How much do the electrons of Y¹⁸⁺ repel?

Y¹⁸⁺ (scandium-like yttrium) has 21 electrons and a fixed nucleus, with H = Σᵢ(−½∇ᵢ² − 39/rᵢ) + W (continuum, nonrelativistic, atomic units), where W sums 1/rᵢⱼ over 210 pairs. Bound ⟨W⟩ and ⟨Σ1/rᵢ⟩ in an exact ground state, of energy E.

Bounds are rounded outwards (lower ones down, upper ones up). The gap and percentages come from the printed numbers.

The Hartree–Fock determinant [Ar] 3d³ ⁴F gives E ≤ −3160.5. So for any number t, a lower bound L on H + tW gives, in the ground state, t⟨W⟩ ≥ L − E ≥ L + 3160.5. Smearing the 21 electrons to Gaussians of width s lowers their repulsion, and their difference from a screening charge (charges q shaped like exp(−r²/a²)) has a positive Coulomb energy. Dropping that square gives Onsager's inequality W ≥ Σᵢu(rᵢ) − D, with u(r) = maxₛ[Σq erf(r/√(a² + s²))/r − 1/(√(2π)s)] and D = ΣΣqq′/√(π(a² + a′²)). That leaves independent electrons, whose lowest levels we add up. At t = 0, (q, a) = (1.7, 0.038), (5.7, 0.11), (6, 0.26), (7.6, 0.45) gives D ≤ 765.88 (the unrounded sum of self-energies near 30.3, 118, 55.2, 51.2 and cross terms near 94.0, 43.8, 32.3, 137, 106, 99.0). At a few radii, with one term for each Gaussian and the smeared electron's self-energy last, adding the terms as rounded:

r | best s | u(r) | screened charge 39 − ru
0.02 | 0.027 | 39 + 56 + 26 + 19 − 15 = 125 | 36.5
0.05 | 0.035 | 28.2 + 52.4 + 25.5 + 18.9 − 11.4 = 113.6 | 33.3
0.1 | 0.052 | 16.5 + 43.0 + 24.4 + 18.6 − 7.7 = 94.8 | 29.5
0.2 | 0.087 | 8.5 + 27.3 + 20.9 + 17.6 − 4.6 = 69.7 | 25.1
0.5 | 0.20 | 3.40 + 11.38 + 11.63 + 12.90 − 1.99 = 37.32 | 20.3
1 | 0.44 | 1.70 + 5.69 + 5.97 + 7.41 − 0.91 = 19.86 | 19.1

Lower bounds on the filled levels of −½∇² − 39/r + u are 1s² −642.64, 2s² −109.63, 2p⁶ −103.29, 3s² −34.74, 3p⁶ −32.33, 3d³ −28.09, so E ≥ −2472.01 − 765.88 ≥ −3237.9. That gap, 77.4 or 2.4% of the upper bound's size, gets divided by t, so t can't be small, while a large t distorts the atom.

The ground state's kinetic energy is |E| (virial theorem), so rescaling it gives the sharper 2|E| − t⟨W⟩ ≤ 2√(|E||L|). As |E| − √(|E||L|) grows with |E| here, 3160.5 may stand for |E|. The table shows both versions.

t | L | ⟨W⟩, plain | ⟨W⟩, rescaled
−1 | −3971.5 | ≤ 811 | ≤ 765
−0.95 | −3931.4 | ≤ 812 | ≤ 768
−0.7 | −3735.8 | ≤ 822 | ≤ 788
−0.5 | −3585.9 | ≤ 851 | ≤ 824
−0.2 | −3372.5 | ≤ 1060 | ≤ 1043
0.2 | −3109.8 | ≥ 253 | ≥ 254
0.5 | −2930.0 | ≥ 461 | ≥ 469
0.7 | −2819.3 | ≥ 487 | ≥ 501
1 | −2670.2 | ≥ 490 | ≥ 510
1.5 | −2478.2 | ≥ 454 | ≥ 482
2 | −2329.2 | ≥ 415 | ≥ 447

At t = −1, the repulsion is gone, and L = −39²(2/2 + 8/8 + 11/18). Hence ⟨W⟩ ≤ 2(3160.5 − √(3160.5 × 3971.5))/(−1) ≤ 765.

At t = 1, with u and D multiplied by 2, (q, a) = (2, 0.043), (6.8, 0.14), (8.3, 0.49), (3.5, 1.6) gives 2D ≤ 1074.20 (the unrounded sum of self-energies near 74.2, 264, 112, 6.11 and cross terms near 210, 76.2, 9.87, 250, 33.4, 39.2) and, per electron, the lower bounds 1s² −567.39, 2s² −60.63, 2p⁶ −50.71, 3s² −6.40, 3p⁶ −3.79, 4s² −0.05, 1 at the edge of the continuum −0.01, so H + tW ≥ −1595.95 − 1074.20 ≥ −2670.2. Hence ⟨W⟩ ≥ 2(3160.5 − √(3160.5 × 2670.2))/1 ≥ 510.

So 510 ≤ ⟨W⟩ ≤ 765, around the determinant's 719. The width is 35% of that value and 3.3 times the energy gap, and rescaling removed 21% of the plain interval. The virial theorem also gives 39⟨Σ1/rᵢ⟩ = ⟨W⟩ + 2|E|, so ⟨Σ1/rᵢ⟩ is between (510 + 6321.0)/39 ≥ 175.1 and (765 + 6475.8)/39 ≤ 185.7. The determinant has 2 × 38.49 + 2 × 8.69 + 6 × 8.65 + 2 × 3.22 + 6 × 3.13 + 3 × 3.02 ≈ 180.5, subshell by subshell. The ratio of repulsion to nuclear attraction, ⟨W⟩/(⟨W⟩ + 2|E|), lies between 0.073 and 0.108.